Exact dimer ground states of a spin-(½, ½, 3/2) chain with one dimer and a lone spin per cell

Each cell n ∈ ℤ has spins aₙ, bₙ and cₙ of lengths ½, ½ and 3/2 (ħ = 1), in that order. With Tₙ = aₙ + bₙ,

H = D + λV, D = Σₙ 0.5 Tₙ², V = Σₙ [cₙ·Tₙ + aₙ₊₁·Tₙ + bₙ₊₁·Tₙ].

Singlets on these dimers have energy 0. Bracket the range −λ₋ ≤ λ ≤ λ₊ in which no state is lower.

Bounds are rounded outwards (lower ones down, upper ones up), but values after ≈ are rounded to the nearest. Percentages come from the printed bounds.

If C is a spin, or a sum of spins, outside a dimer of total spin T, and has length at most ℓ, then −r T²/2 ≤ C·T ≤ ℓ T²/2, with r = 1 for ℓ = ½ and ℓ + 1 otherwise, the triplet being the worst case. H ≥ 0 as long as each dimer's term in D pays for its terms in λV.

For λ > 0, the terms of V, grouped by dimer, obey (cₙ + aₙ₊₁ + bₙ₊₁)·Tₙ ≥ −(7/2) Tₙ²/2, so λ₊ ≥ 2/7.

Any state with ⟨λV⟩ < 0 wins once |λ| > ⟨D⟩/|⟨V⟩|. Trial states that gained little or nothing are left out. As a product state that repeats every two cells, couple c₁ + a₂ (spin 2) with b₁ to total spin 3/2, pointing down, so that ⟨b₁·c₁⟩ = −9/8, ⟨b₁·a₂⟩ = −3/8, ⟨cᶻ₁⟩ = −27/20, ⟨aᶻ₂⟩ = −9/20 and ⟨bᶻ₁⟩ = 3/10; likewise c₂ + a₃ with b₂, pointing up. Per cell this has ⟨D⟩ = 177/200 and ⟨V⟩ = −507/200, so λ₊ ≤ 59/169 ≈ 0.3491. The best state of a finite run, with singlets and unpolarized lone spins elsewhere, gives λ₊ ≤ 0.3484 on a₁…c₂ (total spin 0) and 0.3387 on a₁…c₃ (½). Matrix-product states of bond dimension χ give λ₊ ≤ 0.9990/3.1386 ≤ 0.3183 (χ = 4), 1.0000/3.1621 ≤ 0.3163 (χ = 8) and 1.0000/3.1696 ≤ 0.3155 (χ = 16). Sharing each term among its copies in a cluster, equally or optimally, gives these lower bounds on λ₊:

best cluster tried of each length | equal shares | optimized | short of 0.3155 by | time
a₁…b₂ | 0.1999 | 0.285 | 9.7% | 0.02 s
a₁…c₂ | 0.285 | 0.285 | 9.7% | 0.03 s
a₁…a₃ | 0.290 | 0.293 | 7.1% | 0.05 s
a₁…b₃ | 0.232 | 0.304 | 3.6% | 0.1 s
a₁…c₃ | 0.301 | 0.3058 | 3.1% | 0.8 s
a₁…a₄ | 0.301 | 0.3069 | 2.7% | 6 s

So 0.3069 ≤ λ₊ ≤ 0.3155. The lower bound comes from the row a₁…a₄, and the upper from the state with χ = 16, by separate certificates that are not printed.

For λ < 0, the terms of −V, grouped by dimer, obey −(cₙ + aₙ₊₁ + bₙ₊₁)·Tₙ ≥ −(5/2) Tₙ²/2, so λ₋ ≥ 2/5.

As a product state that repeats every cell, point a₁, b₁, c₁ up. Per cell this has ⟨D⟩ = 1 and ⟨V⟩ = 5/2, so λ₋ ≤ 2/5. So λ₋ = 2/5 exactly.